Tangent bounds for a 3D quantum dot with 20 electrons (12 up, 8 down) at coupling 4

In the 3D continuum and in oscillator units, 20 electrons (12 up, 8 down) have H = Σ (pᵢ² + rᵢ²)/2 + Σ 4/rᵢⱼ, with 190 pairs. Bound the lowest energy E.

Final and intermediate bounds are rounded outwards (lower ones down, upper ones up), with their coefficients rounded in the safe direction. Gaps come from the printed bounds.

1. No repulsion. The shells hold 1, 3, 6, 2 up and 1, 3, 4 down, with 32 quanta in all, so E ≥ 32 + 30 = 62.

2. One tangent. 1/r is convex in r², so 1/r ≥ 3/(2d) − r²/(2d³) for any d > 0, which leaves a solvable oscillator. The sum of rᵢⱼ² is the particle number times the sum of squared distances from the centre of mass, so only the relative modes soften, to a frequency Ω. Here Ω² = 1 − 80/d³ and the constant is 1140/d. Filling shells, the relative modes give at least (121/2)Ω. At and near the optimized d:
d = 4.5: Ω = √(1 − 80/4.5³) ≥ 0.3494 and E ≥ 3/2 + (121/2)·0.3494 + 1140/4.5 ≥ 275.9
d = 5.6: Ω = √(1 − 80/5.6³) ≥ 0.7378 and E ≥ 3/2 + (121/2)·0.7378 + 1140/5.6 ≥ 249.7

3. Onsager's smearing. Smear each electron over a ball of radius 0.37R, which can only lower the repulsion, and add an opposite ball of charge 20 and radius R at their centre of mass. The field's energy is positive, a ball's own is 0.6Q²/radius, and the big one's potential at a distance s is at least 20(3R² − s²)/(2R³). So Σ 1/rᵢⱼ ≥ C/R − Σ rᵢⱼ²/(2R³), with C = 1.5·20² − 0.3·20²·0.37² − 0.6·20² − 0.6·20/0.37 ≥ 311.1, where step 2 had 285.
R = 4.44: Ω = √(1 − 80/4.44³) ≥ 0.2932 and E ≥ 3/2 + (121/2)·0.2932 + 1244.4/4.44 ≥ 299.5

4. A determinant. Fill the unit oscillator's orbitals, labelled by Cartesian quanta: (0,0,0) (1,0,0) (0,1,0) (0,0,1) (2,0,0) (1,1,0) (1,0,1) (0,2,0) (0,1,1) (0,0,2) (2,0,1) (1,1,1) for spin up; (0,0,0) (1,0,0) (0,1,0) (0,0,1) (1,1,0) (1,0,1) (0,2,0) (0,1,1) for spin down. The pair distribution follows from the form factors ⟨a|e^(ik·r)|b⟩, quoted without e^(−x/2), where x = k²/2. Each mode contributes the Laguerre polynomial Lₙ(y) on the diagonal, and the squared modulus (m!/n!)y^(n−m)[Lₘ^(n−m)(y)]² between m < n quanta, with y half the square of that component of k.
Averaged over directions, the square of the diagonal form factors' sum is 400 − 1280x/3 + 163.2x² − 956x³/35 + 2627x⁴/1260 − 157x⁵/2310 + 67x⁶/60060.
Exchange removes the sum of all squared moduli, 12 + 5.8x² − 20x³/21 + 19x⁴/70 − x⁵/693 + 67x⁶/60060 (spin up) and 8 + 47x²/15 − 13x³/35 + 139x⁴/1260 (spin down).
Halving the rest, Σ⟨e^(ik·rᵢⱼ)⟩ = (190 − 640x/3 + 1157x²/15 − 2729x³/210 + 1073x⁴/1260 − 461x⁵/13860)e^(−x). By Fourier transformation, xʲe^(−x) adds to ⟨rˢ⟩ the Gaussian's value times (−s/2)(1 − s/2)…(j − 1 − s/2).
In Σ⟨1/rᵢⱼ⟩ the powers of x count as 1, 1/2, 3/4, 15/8, … times √(2/π), which gives (190 − 320/3 + 57.85 − 2729/112 + 1073/192 − 1383/1408)·√(2/π) ≤ 96.882.
No particle can lose a quantum, so the centre of mass is in its ground state, and the relative motion has the oscillator energy 32 + 57/2 = 121/2, half of it kinetic.

5. The upper bound. Stretching only the relative coordinates by t gives ⟨H⟩ ≤ 3/2 + 121/(4t²) + 121t²/4 + 387.53/t. At t = 1.9, E ≤ 323.1.

Result: 299.5 ≤ E ≤ 323.1. Relative to the trial energy's rise above step 1, 261.1, the gaps are 18.1% (one tangent) and 9.0% (Onsager). The trial state's pairs have an rms distance of 1.9·√(20·(121/2)/190) ≈ 4.79 and a mean 1/r of 0.268, where step 2's tangent at d = 4.5 credits them with 0.207.

The smearing and the same determinant at other couplings, with gaps relative to the upper bound's rise above 62:
Coupling 0.8: 123.07 ≤ 3/2 + (121/2)·√(1 − 16/3³) + 248.88/3 ≤ E ≤ 3/2 + (121/4)(1.27² + 1/1.27²) + 77.5056/1.27 ≤ 130.08, a gap of 10.3%
Coupling 2.4: 219.54 ≤ 3/2 + (121/2)·√(1 − 48/3.85³) + 746.64/3.85 ≤ E ≤ 3/2 + (121/4)(1.64² + 1/1.64²) + 232.5168/1.64 ≤ 235.89, a gap of 9.4%
Coupling 6: 387.0 ≤ 3/2 + (121/2)·√(1 − 120/5.02³) + 1866.6/5.02 ≤ E ≤ 3/2 + (121/4)(2.16² + 1/2.16²) + 581.292/2.16 ≤ 418.3, a gap of 8.8%
Coupling 10: 538.5 ≤ 3/2 + (121/2)·√(1 − 200/5.9³) + 3111/5.9 ≤ E ≤ 3/2 + (121/4)(2.5² + 1/2.5²) + 968.82/2.5 ≤ 583.0, a gap of 8.5%
Coupling 20: 849.1 ≤ 3/2 + (121/2)·√(1 − 400/7.4³) + 6222/7.4 ≤ E ≤ 3/2 + (121/4)(3.2² + 1/3.2²) + 1937.64/3.2 ≤ 919.8, a gap of 8.2%